SU(2) electrons at fillings 1/5, 2/3 and 3/2 of the n = 2 Landau level, with softened Coulomb repulsion

Electrons with two degenerate flavours on the infinite plane are confined to the n = 2 Landau level, with ν particles per flux quantum. Lengths are in magnetic lengths ℓ, and energies in e²/ℓ. The Coulomb law is softened over a length 1. The pair potential is v(r) = 1/√(r² + 1), with transform v̂(k) = 2π exp(−k)/k. The level's form factor is F = 1 − x + (1/8)x², with x = k². We bound ε, the least interaction energy per particle less the uniform mean field, over all flavour states, in this projected model.

Bounds are rounded outwards: lower ones and their terms down, and upper ones (the trial states' energies) up. Gaps and percentages come from the printed numbers.

The guiding centres Rⱼ have a structure factor s = ⟨|Σⱼ exp(ik·Rⱼ)|²⟩/N ≥ 0, averaged over angles and without the mean density's peak. Write x = k² and [f] = ∫s f exp(−x/2) dx. A particle has on average aₘ = 2ν − 2(−1)ᵐ + [Lₘ] ≥ 0 partners of relative angular momentum m, with Laguerre's Lₘ(x). Swapping a pair's flavours gives −(−1)ᵐ, so the SU(2) generators' structure factor, also nonnegative, has moments [Lₘ]′ = 3 − (3/2)aₘ for even m and −3 + (1/2)aₘ for odd m. Pairs of holes can't be negative in number either, so aₘ ≥ 12 − 12/ν for odd m and 4 − 4/ν for even m. With U = (1 − x + (1/8)x²)² v̂/(4π), ε = ε₀ + [U]/2, where ε₀ = −½∫U exp(−x/2) dx = −0.20536, rounded down. Since s ≥ 0, any W ≤ U has [W] ≤ [U], and any Y ≥ 0 has [Y] ≥ 0. A certificate is a W whose moment the constraints bound from below. Interval arithmetic proves each inequality for all x > 0.

ν = 1/5.
W = 0.01346L₀ − 0.000005L₁ + 0.004745L₂ + 0.00679L₃ + 0.007845L₄ + 0.00501L₅ + 0.00217L₆ + 0.00066L₇ = 0.040675 − 0.103925x + 0.168695x²/2 − 0.15477x³/6 + 0.088545x⁴/24 − 0.03189x⁵/120 + 0.00679x⁶/720 − 0.00066x⁷/5040 ≤ U
Y = 0.00002L₀ − 0.00001L₁ + 0.00001L₂ + 0.00001L₄ = 0.00003 − 0.00005x + 0.00007x²/2 − 0.00004x³/6 + 0.00001x⁴/24 ≥ 0

x | 0.5 | 1.3 | 1.8 | 4.6 | 6.6 | 10.5 | 15
U | 0.09840 | 0.00110 | 0.01520 | 0.02490 | 0.00036 | 0.1107 | 0.5357
W | 0.00680 | 0.00104 | 0.01048 | 0.02483 | −0.00656 | 0.1105 | 0.4180
Y | 0.00001 | 0.00001 | 0.00002 | 0.00008 | 0.00010 | 0.00071 | 0.00575

So [W] − [Y]′ = 0.03138 − 0.08135ν + 0.01349a₀ + 0.00476a₂ + 0.00679a₃ + 0.00786a₄ + 0.00501a₅ + 0.00217a₆ + 0.00066a₇, and ε ≥ −0.20536 + 0.00755 = −0.19781.

ν = 2/3.
W = 0.001162L₀ + 0.000723L₂ + 0.001056L₄ + 0.000312L₅ = 0.003253 − 0.00723x + 0.010179x²/2 − 0.007344x³/6 + 0.002616x⁴/24 − 0.000312x⁵/120 ≤ U

x | 0.5 | 1.2 | 2 | 4 | 7 | 10 | 19.5
U | 0.09840 | 0.00006 | 0.02149 | 0.03383 | 0.00021 | 0.08199 | 1.153
W | 0.00076 | 0.00001 | 0.00102 | 0.00267 | 0.00021 | 0.04590 | 1.151

So [W] = 0.005258 − 0.006506ν + 0.001162a₀ + 0.000723a₂ + 0.001056a₄ + 0.000312a₅, and ε ≥ −0.20536 + 0.00046 = −0.20490.

ν = 3/2.
W = 0.001468L₀ + 0.0008885L₂ + 0.001312L₄ + 0.000498L₅ = 0.0041665 − 0.009515x + 0.0137405x²/2 − 0.010228x³/6 + 0.003802x⁴/24 − 0.000498x⁵/120 ≤ U
Y = 0.000002L₀ + 0.000001L₂ = 0.000003 − 0.000002x + 0.000001x²/2 ≥ 0

x | 0.5 | 1.2 | 2.4 | 4 | 7.2 | 9.6 | 16.5
U | 0.09840 | 0.00006 | 0.03170 | 0.03383 | 0.00100 | 0.06209 | 0.7277
W | 0.00092 | 0.00001 | 0.00226 | 0.00324 | 0.00098 | 0.04493 | 0.7265
Y | 2×10⁻⁶ | 1×10⁻⁶ | 1×10⁻⁶ | 3×10⁻⁶ | 0.00001 | 0.00003 | 0.00011

So [W] − [Y]′ ≥ 0.00072 + 0.001471(a₀ − 4/3) + 0.00089(a₂ − 4/3) + 0.001312(a₄ − 4/3) + 0.000498(a₅ − 4), and ε ≥ −0.20536 + 0.00036 = −0.20500.

Upper bounds come from Hartree–Fock states with full flavours and one partly filled. Uniform occupation f of a flavour gives its particles fε₀.

State | ν = 1/5 | ν = 2/3 | ν = 3/2
uniform occupation | −0.0410 | −0.1369 | −0.1711
stripes | −0.1676 (period 6.4) | −0.1931 (period 6.2) | −0.1999 (period 6.2)
triangular Wigner crystal | −0.1833 | −0.1926 (of holes) | −0.1984
triangular crystal of 2-particle bubbles | −0.1760 | −0.1968 (of holes) | −0.1992
triangular crystal of 3-particle bubbles | −0.1431 | −0.1947 (of holes) | −0.2003
triangular crystal of 4-particle bubbles | – | −0.1872 (of holes) | −0.2000

Optimized lower bounds follow, first from the pair constraints up to a given m, and last with one group of them left out.

Constraints | ν = 1/5 | ν = 2/3 | ν = 3/2 | Time
s ≥ 0 alone | −0.2054 | −0.2054 | −0.2054 | –
m ≤ 1 | −0.2054 | −0.2054 | −0.2054 | 0.1 s
m ≤ 3 | −0.2054 | −0.2054 | −0.2054 | 0.1 s
m ≤ 5 | −0.2005 | −0.2049 | −0.2050 | 0.1 s
m ≤ 7 | −0.1977 | −0.2049 | −0.2050 | 0.1 s
m ≤ 11 | −0.1975 | −0.2049 | −0.2050 | 0.2 s
m ≤ 15 | −0.1974 | −0.2049 | −0.2050 | 0.3 s
m ≤ 19 | −0.1974 | −0.2049 | −0.2050 | 0.4 s
m ≤ 19 without aₘ ≥ 0 | −0.2054 | −0.2054 | −0.2050 | –
m ≤ 19 without the flavour channel | −0.1974 | −0.2049 | −0.2050 | –
m ≤ 19 without hole pairs | – | – | −0.2054 | –

With gaps relative to the best trial energy:
At ν = 1/5, −0.1974 ≤ ε ≤ −0.1833 (7.7%); at maximal polarization, the pair constraints of the one partly filled flavour give ε ≥ −0.1972.
At ν = 2/3, −0.2049 ≤ ε ≤ −0.1968 (4.1%); at maximal polarization, the pair constraints of the one partly filled flavour give ε ≥ −0.2038.
At ν = 3/2, −0.2050 ≤ ε ≤ −0.2003 (2.3%); at maximal polarization, the pair constraints of the one partly filled flavour give no better bound.

The first amplitudes at the relaxations' optima are uncertified, and 0 means under 0.0005.

m | 0 | 1 | 2 | 3 | 4 | 5 | 6 | 7
pseudopotential Vₘ | 0.370 | 0.319 | 0.295 | 0.272 | 0.252 | 0.230 | 0.211 | 0.195
ν = 1/5: aₘ with pair constraints | 0 | 0.20 | 0 | 0 | 0 | 0 | 0 | 0
in the best trial state | 0 | 0.01 | 0 | 0.17 | 0 | 0.71 | 0 | 1.39
ν = 2/3: aₘ with pair constraints | 0 | 2.73 | 0 | 2.04 | 0 | 0 | 3.14 | 2.55
in the best trial state | 0 | 2.52 | 0 | 2.19 | 0 | 2.54 | 0 | 2.81
ν = 3/2: aₘ with pair constraints | 1.33 | 4.71 | 1.33 | 4.26 | 1.33 | 4.00 | 1.48 | 5.67